Exactly solvable pieces for the spin-1 Heisenberg model on the anisotropic triangular lattice, J = (1, 1/2)

Spins 1 sit on the infinite anisotropic triangular lattice. Its 2D cell has one site (A), and A(0,1) is A shifted by (0,1) cells. Each cell's three bonds form two symmetry classes:
class 1, J₁ = 1: A–A(0,1), A–A(1,−1) (making a connected net)
class 2, J₂ = 1/2: A–A(1,0) (making chains)
H = Σ J Sᵢ·Sⱼ counts each bond once, with ħ = 1. Bound the ground-state energy per site, e.

Decimal bounds are rounded outwards (lower ones down, upper ones up). Gaps and percentages come from the printed numbers.

Let cₖ be the mean of ⟨S·S⟩ over class k. The classes have 2 and 1 bonds per site, so e = 2c₁ + (1/2)c₂. An operator inequality on a small piece, averaged over its symmetry copies, constrains c₁ and c₂ in any state. Minimizing e under such constraints gives a lower bound. A piece's sites are numbered as listed, and a sum of spins shares its letter with its quantum number.

Single bonds allow −2 ≤ c₁, c₂ ≤ 1, so e ≥ −5, with the optimum c = (−2, −2).

Stars.
(a) On the four-arm star {A, A(0,1), A(0,−1), A(1,−1), A(−1,1)}, K = S₂+S₃+S₄+S₅ and T = S₁+K give S₁·K = (1/2)T(T+1) − (1/2)K(K+1) − 1, with minimum −5 at (K, T) = (4, 3) (next −4 at (3, 2), then −3 at (2, 1)). Its four bonds of class 1 give 4c₁ ≥ −5, which the last optimum's −8 violates.
(b) On the six-arm star {A, A(1,0), A(−1,0), A(0,1), A(0,−1), A(1,−1), A(−1,1)}, K = S₂+…+S₇ and T = S₁+K give S₁·K = (1/2)T(T+1) − (1/2)K(K+1) − 1, with minimum −7 at (K, T) = (6, 5) (next −6 at (5, 4), then −5 at (4, 3)). Its bonds 1–4, 1–5, 1–6, 1–7 (class 1) and 1–2, 1–3 (class 2) give 4c₁ + 2c₂ ≥ −7, which the last optimum's −12 violates.
By (a) and (b), e = (1/4)(4c₁) + (1/4)(4c₁ + 2c₂) ≥ −5/4 − 7/4 = −3, now at c = (−5/4, −1).

Simplices.
(c) On the triangle {A, A(1,0), A(0,1)}, T = S₁+S₂+S₃ gives S₁·S₂ + S₁·S₃ + S₂·S₃ = (1/2)T(T+1) − 3, with minimum −3 at T = 0 (next −2 at 1, then 0 at 2). Its bonds 1–3, 2–3 (class 1) and 1–2 (class 2) give 2c₁ + c₂ ≥ −3, which the last optimum's −7/2 violates.
By (a) and (c), e = (1/4)(4c₁) + (1/2)(2c₁ + c₂) ≥ −5/4 − 3/2 = −11/4, now at c = (−5/4, −1/2).

Complete multipartite pieces.
(d) On the square {A, A(1,0), A(0,1), A(1,−1)} (opposite corners first), K = S₁+S₂, L = S₃+S₄ and T = K+L give K·L = (1/2)T(T+1) − (1/2)L(L+1) − (1/2)K(K+1), with minimum −6 at (K, L, T) = (2, 2, 0) (next −5 at (2, 2, 1)). Its four bonds of class 1 give 4c₁ ≥ −6, which the last optimum's −5 satisfies.
They gain nothing, as c = (−5/4, −1/2) still satisfies both inequalities kept for these pieces. The other is 2c₁ + 2c₂ ≥ −6, from equal weights on the square {A, A(0,1), A(1,0), A(−1,1)} (opposite corners first).

Pieces with weighted inner bonds.
(e) On the bow tie {A, A(0,1), A(−1,1), A(0,−1), A(1,−1)}, K = S₂+S₃, L = S₄+S₅, M = K+L and T = S₁+M give 2S₁·M + S₄·S₅ + S₂·S₃ = T(T+1) − M(M+1) + (1/2)L(L+1) + (1/2)K(K+1) − 6, with minimum −8 at (K, L, M, T) = (1, 1, 2, 1), (1, 2, 3, 2) and (2, 2, 4, 3) (next −7 at (0, 1, 1, 0) and (0, 2, 2, 1)), up to swapping like groups of sites. Its bonds 1–2, 1–3, 1–4, 1–5 (class 1) and 2–3, 4–5 (class 2), counted with their weights, give 8c₁ + 2c₂ ≥ −8, which the last optimum's −11 violates.
By (e), e = (1/4)(8c₁ + 2c₂) ≥ −2, now at c = (−5/4, 1).

Trial states give upper bounds.
Put A up, reversing with each step along the second axis. Then 2 of 2 and 0 of 1 bonds are antiparallel, so c = (−1, 1) and e ≤ −3/2 = −1.5.
On each antiparallel bond, with i up and j down, now apply exp(−2iθ SˣᵢSʸⱼ), and write s = sin θ, u = cos θ. These gates commute, and a partner of spin S shortens a site's mean spin by u^(2S). Summing 2S over a site's partners gives m = 8. With g = uᵐ⁻¹, a gated bond's ⟨S·S⟩ is multiplied by gᵢgⱼ + s(gᵢ + gⱼ), and any other's by u^(2S) for each partner that its ends don't share:
  c₁ = −u¹⁴ − 2su⁷
  c₂ = u⁸
At s = 0.15, c ≈ (−1.12977, 0.91299) and e ≤ −1.8030.
Or isolate the braced square {A(0,1), A(1,−1), A, A(1,0)}, repeated by (2,−2) and (1,1). Rotation-averaged ground states make all other bonds vanish. On {A(0,1), A(1,−1), A, A(1,0)}, K = S₁+S₂, L = S₃+S₄ and T = K+L give K·L + (1/2)S₃·S₄ = (1/2)T(T+1) − (1/4)L(L+1) − (1/2)K(K+1) − 1, with minimum −11/2 at (K, L, T) = (2, 2, 0). So e ≤ (−11/2)/4 = −11/8 = −1.375.

Each row keeps the pieces above it, except in the last column. Gaps run from the exact fractions above to the −1.8030 of the gated state, relative to its magnitude.
pieces added | inequalities kept for these pieces (the strongest for each left side) | e ≥ | gap | e ≥ from these and single bonds
single bonds | 4 | −5.0000 | 177% | −5.0000
stars | 6 | −3.0000 | 66% | −3.0000
simplices | 1 | −2.7500 | 53% | −3.5000
complete multipartite pieces | 2 | −2.7500 | 53% | −3.7500
pieces with weighted inner bonds | 36 | −2.0000 | 11% | −2.0000
The last column also rests on:
  for simplices, e = c₁ + (1/2)(2c₁ + c₂) ≥ −2 − 3/2 = −7/2
  for complete multipartite pieces, e = (3/8)(4c₁) + (1/4)(2c₁ + 2c₂) ≥ −9/4 − 3/2 = −15/4
Of the inequalities kept in all rows together, 39 aren't printed above, as no bound in the table needs them.

So −2.0000 ≤ e ≤ −1.8030. With e ≤ −1.8030, single bonds and the lettered inequalities force −1.250 ≤ c₁ ≤ −0.401.

Varying J₂ alone also uses:
  4c₁ + 4c₂ ≥ −7, from weights 1 (1–2, 1–3, 1–4, 1–5, 1–6, 1–7, 4–5, 6–7) on the 7-site piece {A, A(1,0), A(−1,0), A(0,1), A(−1,1), A(0,−1), A(1,−1)}
  10c₁ + 5c₂ ≥ −11, from weights 2 (1–2, 1–3, 1–4, 1–5, 1–6, 1–7) and 1 (2–3, 4–5, 6–7) on the three-triangle windmill {A, A(1,0), A(0,1), A(−1,0), A(−1,1), A(0,−1), A(1,−1)}
  12c₁ + 4c₂ ≥ −12, from weights 2 (1–2, 1–3, 1–4, 1–5, 1–6, 1–7) and 1 (2–3, 2–4, 5–6, 5–7) on the 7-site piece {A, A(1,0), A(0,1), A(1,−1), A(−1,0), A(0,−1), A(−1,1)}
  10c₁ + 6c₂ ≥ −12, from weights 2 (1–2, 1–3, 1–4, 1–5, 1–6, 1–7, 6–7) and 1 (2–3, 4–5) on the three-triangle windmill {A, A(1,0), A(0,1), A(−1,0), A(−1,1), A(0,−1), A(1,−1)}
The bound is then a broken line:
J₂ | optimal c | e ≥
0 to 1/2 | (−5/4, 1) | −5/2 + J₂
1/2 to 2/3 | (−1, 0) | −2
2/3 to 1 | (−4/5, −3/5) | −8/5 − (3/5)J₂
1 to 6/5 | (−3/5, −1) | −6/5 − J₂
6/5 to 2 | (−3/8, −11/8) | −3/4 − (11/8)J₂